Ground state of 6 logarithmic charges on the half-line x > −6 beside 2 fixed charges

6 classical unit charges move on the half-line x > −6, with the pair energy −ln|x − x′|. Each also has the energy U(x) = x − 3 ln|x + 6| − 2 ln|x|, from a uniform field, a charge 3 fixed at −6 and a charge 2 fixed at 0. Find the lowest energy E₀, and how many charges lie on each side of 0.

Bounds, including the cost of any other n, are rounded outwards (lower ones down, upper ones up). Gaps come from the printed bounds.

With the order fixed, and the number n of charges left of 0, every term is convex, so the energy lies above its tangent plane and a stationary point is that sector's minimum. Following Stieltjes, let y = Π(x − x_i). The force on x_i from the other mobile charges is y″/(2y′), and must equal U′ = 1 − 3/(x + 6) − 2/x. So (x² + 6x)y″ + (−2x² − 2x + 24)y′ vanishes at all 6 zeros of y, and is a multiple of y. The leading power fixes the factor as −12x + λ, with λ still free.

Moving −12xy to the left leaves a tridiagonal eigenvalue problem for λ:
1 ↦ 12x
x ↦ 10x² − 2x + 24
x² ↦ 8x³ − 2x² + 60x
x³ ↦ 6x⁴ + 108x²
x⁴ ↦ 4x⁵ + 4x⁴ + 168x³
x⁵ ↦ 2x⁶ + 10x⁵ + 240x⁴
x⁶ ↦ 18x⁶ + 324x⁵
The leading minors of λ minus this matrix, by the three-term recursion, are
λ
λ² + 2λ − 288
λ³ + 4λ² − 884λ − 576
λ⁴ + 4λ³ − 1748λ² − 2304λ + 248832
λ⁵ − 2772λ³ + 656λ² + 1149120λ − 414720
λ⁶ − 10λ⁵ − 3732λ⁴ + 24536λ³ + 2820640λ² − 9694080λ − 234731520
λ⁷ − 28λ⁶ − 4200λ⁵ + 91712λ⁴ + 4175248λ³ − 60890688λ² − 804867840λ + 4493905920

The last has 7 real roots. Each gives a y with a different n, as isolating its zeros in interval arithmetic shows, so every sector is covered. Σx and E use the unrounded zeros.
λ | Σx | zeros | n | E, at least
−51.425 | 34.712 | 0.939, 2.17, 3.842, 6.023, 8.877, 12.862 | 0 | −48.3483
−31.201 | 24.601 | −4.499, 1.296, 2.915, 5.073, 7.917, 11.898 | 1 | −57.2342
−12.664 | 15.332 | −4.852, −3.588, 1.888, 4.056, 6.916, 10.912 | 2 | −62.6989
4.546 | 6.727 | −5.042, −4.06, −2.734, 2.875, 5.821, 9.868 | 3 | −65.143414
21.363 | −1.681 | −5.171, −4.345, −3.291, −1.989, 4.455, 8.661 | 4 | −64.7661
39.025 | −10.512 | −5.272, −4.557, −3.665, −2.606, −1.422, 7.01 | 5 | −61.5190
58.357 | −20.179 | −5.355, −4.729, −3.956, −3.051, −2.051, −1.036 | 6 | −55.0939
Each sector attains its E, so −65.143414 ≤ E₀ ≤ −65.143413, with n = 3. Any other n costs at least 0.37 more. For n = 3, y ≈ x⁶ − 6.727x⁵ − 71.83x⁴ + 262.6x³ + 1658x² − 1751x − 9243.

Cluster bounds, for comparison. Averaging over all subsets of m charges, E is 30/(m(m − 1)) times the mean energy of a subset in the weaker field tU, with t = (m − 1)/5. The same equation gives a subset's minimum. The last column is the gap per pair, relative to the unit coupling.
m | t | best positions | minimum | factor | lower bound | gap
2 | 1/5 | −4.427, 6.549 | −5.10770 | 15 | −76.616 | 76%
3 | 2/5 | −4.903, −2.662, 6.859 | −14.02568 | 5 | −70.129 | 33%
4 | 3/5 | −4.885, −3.156, 3.587, 8.891 | −27.15563 | 5/2 | −67.890 | 18%
5 | 4/5 | −5.066, −3.947, −2.421, 4.101, 8.763 | −44.23547 | 3/2 | −66.354 | 8.1%